Building the Kantorovich potential of three electrons on 10 sites of a diamond lattice

A finite lattice model has three electrons, at most one per site. With coordinates in units of 1/√3, the sites are A (2,3,0), B (1,0,1), C (3,2,1), D (1,4,1), E (2,1,2), F (0,3,2), G (3,0,3), H (1,2,3), J (4,1,4), K (2,3,4). The Coulomb pair energy 60/r is rounded to w = 60, 37, 31, 26, 24, 21, 20 at squared distances r² = 1, 8/3, 11/3, 16/3, 19/3, 8, 9. The mean occupations are ρ = A 0.8, B 0.2, C 0.4, D 0.4, E 0.25, F 0.25, G 0.15, H 0.2, J 0.15, K 0.2. A plan is a mixture of configurations (lists of occupied sites) with these means, and V is the least mean repulsion of any plan. No quantum state with these occupations has less.

The pair energies are
   B  C  D  E  F  G  H  J  K
A 31 60 60 37 37 24 31 21 26
B    37 26 60 31 37 37 24 24
C       37 60 31 37 37 31 31
D          31 60 21 37 20 31
E             37 60 60 37 37
F                24 60 21 37
G                   37 60 31
H                      31 60
J                         37

Given any potential u on the sites, call a configuration's repulsion minus its sum of u its net energy. If c is the lowest of the 120 net energies, averaging gives V ≥ c + Σ u_i ρ_i. Start from the Fermi–Amaldi potential, 2/3 of Σ_{j≠i} w_ij ρ_j, rounded: u = A 61, B 63, C 78, D 74, E 81, F 72, G 62, H 76, J 53, K 61. The lowest are BDJ, CFG, CFJ, DEJ, with c = 70 − 63 − 74 − 53 = −120, so V ≥ −120 + 205.1 = 85.1.

If every lowest configuration has at most k electrons in a set S, but ρ(S) > k, raising u on S by δ gains δ(ρ(S) − k), until a fuller configuration ties. Each step scans many sets for an S with a large gain. It lists the configurations that are lowest, then one that ties with them soonest and its present net energy.
1. S = A has ρ = 0.8 but gets none from BDJ, CFG, CFJ, DEJ. AFG has 1 there, at 85 − 61 − 72 − 62 = −110, so δ = 10. Now u = (71, 63, 78, 74, 81, 72, 62, 76, 53, 61), c = −120, V ≥ 93.1.
2. S = AC has ρ = 1.2 but gets at most 1 from AFG, BDJ, CFG, CFJ, DEJ. ACH has 2 there, at 128 − 71 − 78 − 76 = −97, so δ = 23. Now u = (94, 63, 101, 74, 81, 72, 62, 76, 53, 61), c = −143, V ≥ 97.7.
3. S = AD has ρ = 1.2 but gets at most 1 from ACH, AFG, CFG, CFJ. ADG has 2 there, at 105 − 94 − 74 − 62 = −125, so δ = 18. Now u = (112, 63, 101, 92, 81, 72, 62, 76, 53, 61), c = −161, V ≥ 101.3.
4. S = BEJK has ρ = 0.8 but gets none from ACH, ADG, AFG. ABK has 2 there, at 81 − 112 − 63 − 61 = −155, so δ = 6/2 = 3. Now u = (112, 66, 101, 92, 84, 72, 62, 76, 56, 64), c = −161, V ≥ 103.7.
5. S = BDEFH has ρ = 1.3 but gets 1 from ABK, ACH, ADG, AFG, AFJ, AHJ, CDJ. ADE has 2 there, at 128 − 112 − 92 − 84 = −160, so δ = 1. Now u = (112, 67, 101, 93, 85, 73, 62, 77, 56, 64), c = −162, V ≥ 104.
6. S = BCEF has ρ = 1.1 but gets at most 1 from ABK, ACH, ADE, ADG, AFG, AFJ, AHJ, CDJ. BCD has 2 there, at 100 − 67 − 101 − 93 = −161, so δ = 1. Now u = (112, 68, 102, 93, 86, 74, 62, 77, 56, 64), c = −163, V ≥ 104.1.
7. S = CEFK has ρ = 1.1 but gets 1 from ABK, ACH, ADE, AFG, AFJ, BCD, CDJ. AEK has 2 there, at 100 − 112 − 86 − 64 = −162, so δ = 1. Now u = (112, 68, 103, 93, 87, 75, 62, 77, 56, 65), c = −164, V ≥ 104.2.
8. S = DFHK has ρ = 1.05 but gets 1 from ABK, ACH, ADE, AEK, AFG, AFJ, BCD, CDJ. CDH has 2 there, at 111 − 103 − 93 − 77 = −162, so δ = 2. Now u = (112, 68, 103, 95, 87, 77, 62, 79, 56, 67), c = −166, V ≥ 104.3.

The lowest configurations can now be mixed into ρ, and such a plan attains the bound:
probability | configuration | repulsion | sum of u
0.2 | ACH | 60 + 31 + 37 = 128 | 294
0.2 | ADE | 60 + 37 + 31 = 128 | 294
0.15 | AFG | 37 + 24 + 24 = 85 | 251
0.1 | ABK | 31 + 26 + 24 = 81 | 247
0.1 | AFJ | 37 + 21 + 21 = 79 | 245
0.1 | BCD | 37 + 26 + 37 = 100 | 266
0.05 | AEK | 37 + 26 + 37 = 100 | 266
0.05 | CDJ | 37 + 31 + 20 = 88 | 254
0.05 | CDK | 37 + 31 + 31 = 99 | 265
Hence V = 0.2·128 + 0.2·128 + 0.15·85 + 0.1·81 + 0.1·79 + 0.1·100 + 0.05·100 + 0.05·88 + 0.05·99 = 104.3, which is 48.95 below the mean field, Σ_{i<j} w_ij ρ_i ρ_j ≈ 153.25. Relative to that 48.95, the gap was 39% initially, 13% after step 2, 1.2% after step 4, 0.41% after step 6 and 0.20% after step 7.